Choosing moments to bound the energy of a seven-site cluster with 13 bonds in the attractive Hubbard model

The seven sites have one orbital each, and the 13 bonds are 1–2–…–7, 1–6, 1–7, 2–4, 2–7, 3–6, 4–7 and 5–7. The Hamiltonian is H = −t Σ hᵢⱼ + U Σ nᵢ↑nᵢ↓, where hᵢⱼ = Σσ (c†ᵢσ cⱼσ + h.c.) hops along a bond. Here t = 1 and U = −4, so energies are in units of t.

E₀ is the lowest energy of this finite lattice model with four electrons. Which of 10 families of constraints raise a lower bound on it most cheaply?

Bounds are rounded outwards (lower ones down, upper ones up). Unless stated otherwise, gaps and percentages come from the printed numbers.

The one-electron levels are −3.814, −0.845, −0.618, −0.177, 1.502, 1.618 and 2.334, so four free electrons close a shell below a gap of 0.227, at a total of −9.32. With the interaction, the best determinant found gives E₀ ≤ −12.59428, and a Lanczos vector of spin 0 over 441 determinants gives E₀ ≤ −13.38193. Their difference, 0.78765, serves as the correlation energy.

A ground state makes the matrix ⟨A†B⟩ positive semidefinite for A, B in any list of operators, and has ⟨A†(Σnᵢ − 4)⟩ = 0, so the least ⟨H⟩ under these conditions is a lower bound. The first list has 1, cᵢσ, nᵢ, nᵢ↑nᵢ↓, cᵢ↑cᵢ↓, the spins Sᵢ and their adjoints. Averaging over spin rotations and the symmetry (1↔5, 2↔4) leaves 99 unknown moments, and the bound is −17.31839, which up to rounding is the free value plus U for two pairs. No state has the optimal moments found. They make site 2 empty, single and double with probabilities p₀ = 0.669, p₁ = 0.000 and p₂ = 0.331, for which Cauchy–Schwarz limits √(⟨h₁₂⟩² + ⟨h₂₃⟩² + ⟨h₂₄⟩² + ⟨h₂₇⟩²) to √(8p₁)(√p₀ + √p₂) = 0.00, yet they have √(0.019² + 1.280² + 1.326² + 0.364²) = 1.88.

At site 1 the equations of motion are
  [c₁↑, H] = −c₂↑ − c₆↑ − c₇↑ − 4n₁↓c₁↑,
  [n₁↓c₁↑, H] = −4n₁↓c₁↑ − (n₁↓c₂↑ − S⁻₁c₂↓ + c†₂↓c₁↑c₁↓) − (n₁↓c₆↑ − S⁻₁c₆↓ + c†₆↓c₁↑c₁↓) − (n₁↓c₇↑ − S⁻₁c₇↓ + c†₇↓c₁↑c₁↓).
They suggest some of these 10 candidates, each taken together with adjoints, spin-rotated images and i ↔ j:
- Hubbard operators: nᵢ↓cᵢ↑ on the 7 sites
- bond hops: c†ᵢσ cⱼσ′ on the 13 bonds
- spin-dressed electrons: Sᶻᵢcⱼ↑ + S⁻ᵢcⱼ↓ on the 13 bonds
- charge-dressed electrons: nᵢcⱼ↑ on the 13 bonds
- pair-dressed holes: c†ⱼ↓cᵢ↑cᵢ↓ on the 13 bonds
- exchange operators: Sᵢ·Sⱼ on the 13 bonds
- spin-dressed Hubbard operators: Sᶻᵢ(nⱼ↓ − ½)cⱼ↑ + S⁻ᵢ(nⱼ↑ − ½)cⱼ↓ on the 13 bonds
- distant pair dressings: c†ₖ↓cᵢ↑cᵢ↓ on the 8 pairs i, k two bonds apart
- distant pairs: cᵢσ cₖσ′ on the 8 pairs i, k two bonds apart
- three-site density matrices: ρ ⪰ 0 on the 25 connected triples

Each round tries every candidate left. The table gives the share of the remaining gap that it closes, and in brackets the moments that it adds. Of those that close at least 2% and a third of the round's largest share, the best per added moment is kept. A row ends when its family is kept. We stop after six rounds. Figures for sets whose bounds aren't printed use unrounded values.

candidate | round 1 | round 2 | round 3 | round 4 | round 5 | round 6
Hubbard operators | 83% (37)
bond hops | 65% (237) | 0% (222) | 16% (212) | 21% (161) | 0.3% (120) | 4% (79)
spin-dressed electrons | 53% (236) | 7% (262) | 6% (376) | 18% (501) | 18% (598) | 38% (438)
charge-dressed electrons | 0% (222) | 24% (248) | 49% (386)
pair-dressed holes | 0% (211) | 9% (263) | 21% (417) | 70% (407)
exchange operators | 0% (103) | 0% (103) | <0.1% (103) | 0% (103) | 0% (103) | 0.3% (32)
spin-dressed Hubbard operators | 23% (276) | 5% (262) | 4% (403) | 6% (647) | 5% (821) | 11% (539)
distant pair dressings | 0% (99) | 22% (131)
distant pairs | 0% (62) | 0% (53) | 11% (35) | 2% (35) | 0% (24) | 0% (24)
three-site density matrices | 69% (953) | 39% (916) | 33% (876) | 29% (690) | 20% (581)

round | added | moments | largest block | seconds for the kept set | E₀ ≥ | gap/correlation energy
1 | Hubbard operators | 136 | 10 | 0.04 | −14.06198 | 86%
2 | distant pair dressings | 267 | 19 | 0.1 | −13.91338 | 67%
3 | charge-dressed electrons | 653 | 34 | 0.4 | −13.65342 | 34%
4 | pair-dressed holes | 1060 | 49 | 1 | −13.46456 | 10%
5 | three-site density matrices | 1641 | 49 | 3.8 | −13.44844 | 8.4%
6 | spin-dressed electrons | 2079 | 64 | 8.1 | −13.42342 | 5.3%

The charge-dressed electrons work together with the Hubbard operators: they raise the bound by under 0.001 in round 1, but by 0.163 in round 2. Once the Hubbard operators are in, the gain from three-site density matrices falls from 2.714 to 0.265. Leaving one family out of the final set multiplies its gap by 12 (Hubbard operators), 1.27 (distant pair dressings), 4.3 (charge-dressed electrons), 2.8 (pair-dressed holes), 1.63 (three-site density matrices) and 1.60 (spin-dressed electrons).

Here are some uncertified moments of the optima found, beside the symmetry-averaged trial state's. Spin correlations are left out where the energy needn't fix them yet.

moment | round 1 | round 2 | round 6 | trial state
⟨n₁⟩ | 0.570 | 0.553 | 0.525 | 0.510
⟨n₂⟩ | 0.627 | 0.642 | 0.647 | 0.653
⟨n₃⟩ | 0.475 | 0.456 | 0.480 | 0.481
⟨n₆⟩ | 0.598 | 0.605 | 0.651 | 0.665
⟨n₇⟩ | 0.535 | 0.550 | 0.525 | 0.529
⟨n₁↑n₁↓⟩ | 0.212 | 0.202 | 0.180 | 0.173
⟨n₂↑n₂↓⟩ | 0.219 | 0.226 | 0.218 | 0.219
⟨n₃↑n₃↓⟩ | 0.175 | 0.163 | 0.169 | 0.170
⟨n₆↑n₆↓⟩ | 0.215 | 0.218 | 0.227 | 0.232
⟨n₇↑n₇↓⟩ | 0.143 | 0.153 | 0.137 | 0.137
⟨h₁₂⟩ | 0.599 | 0.583 | 0.490 | 0.468
⟨h₁₆⟩ | 0.684 | 0.675 | 0.694 | 0.697
⟨h₁₇⟩ | 0.718 | 0.715 | 0.689 | 0.690
⟨h₂₃⟩ | 0.700 | 0.691 | 0.710 | 0.715
⟨h₂₄⟩ | 0.761 | 0.768 | 0.816 | 0.835
⟨h₂₇⟩ | 0.620 | 0.605 | 0.563 | 0.561
⟨h₃₆⟩ | 0.340 | 0.314 | 0.222 | 0.206
⟨S₁·S₂⟩ | – | – | −0.024 | −0.022
⟨S₁·S₆⟩ | – | – | −0.040 | −0.039
⟨S₁·S₇⟩ | – | – | −0.040 | −0.040
⟨S₂·S₃⟩ | – | – | −0.042 | −0.041
⟨S₂·S₄⟩ | – | – | −0.051 | −0.052
⟨S₂·S₇⟩ | – | – | −0.028 | −0.027

With the multipliers checked in interval arithmetic, the families kept give −13.42342 ≤ E₀ ≤ −13.38193. For other values of U, here is the bracket with the first list and Hubbard operators, and the share of it that one more family closes.

U | −8 | −2 | 1 | 2 | 4 | 8 | 16
E₀ ≤ | −19.392 | −10.986 | −8.815 | −8.440 | −7.907 | −7.305 | −6.777
E₀ ≥ | −20.121 | −11.418 | −9.007 | −8.868 | −8.666 | −8.384 | −8.063
bond hops | 0% | 0% | 23% | 19% | 16% | 14% | 14%
spin-dressed electrons | 4% | 15% | 79% | 71% | 65% | 60% | 56%
charge-dressed electrons | 29% | 25% | 41% | 31% | 27% | 26% | 26%
pair-dressed holes | 10% | 12% | 34% | 23% | 18% | 14% | 11%
exchange operators | 0% | 0% | 0% | 0% | 0% | 0% | 0%
spin-dressed Hubbard operators | 4% | 7% | 28% | 24% | 23% | 27% | 35%
distant pair dressings | 14% | 24% | 40% | 33% | 28% | 22% | 12%
distant pairs | 0% | 0% | 0% | 0.3% | 1% | 1% | 0.4%
three-site density matrices | 45% | 37% | 57% | 57% | 56% | 54% | 49%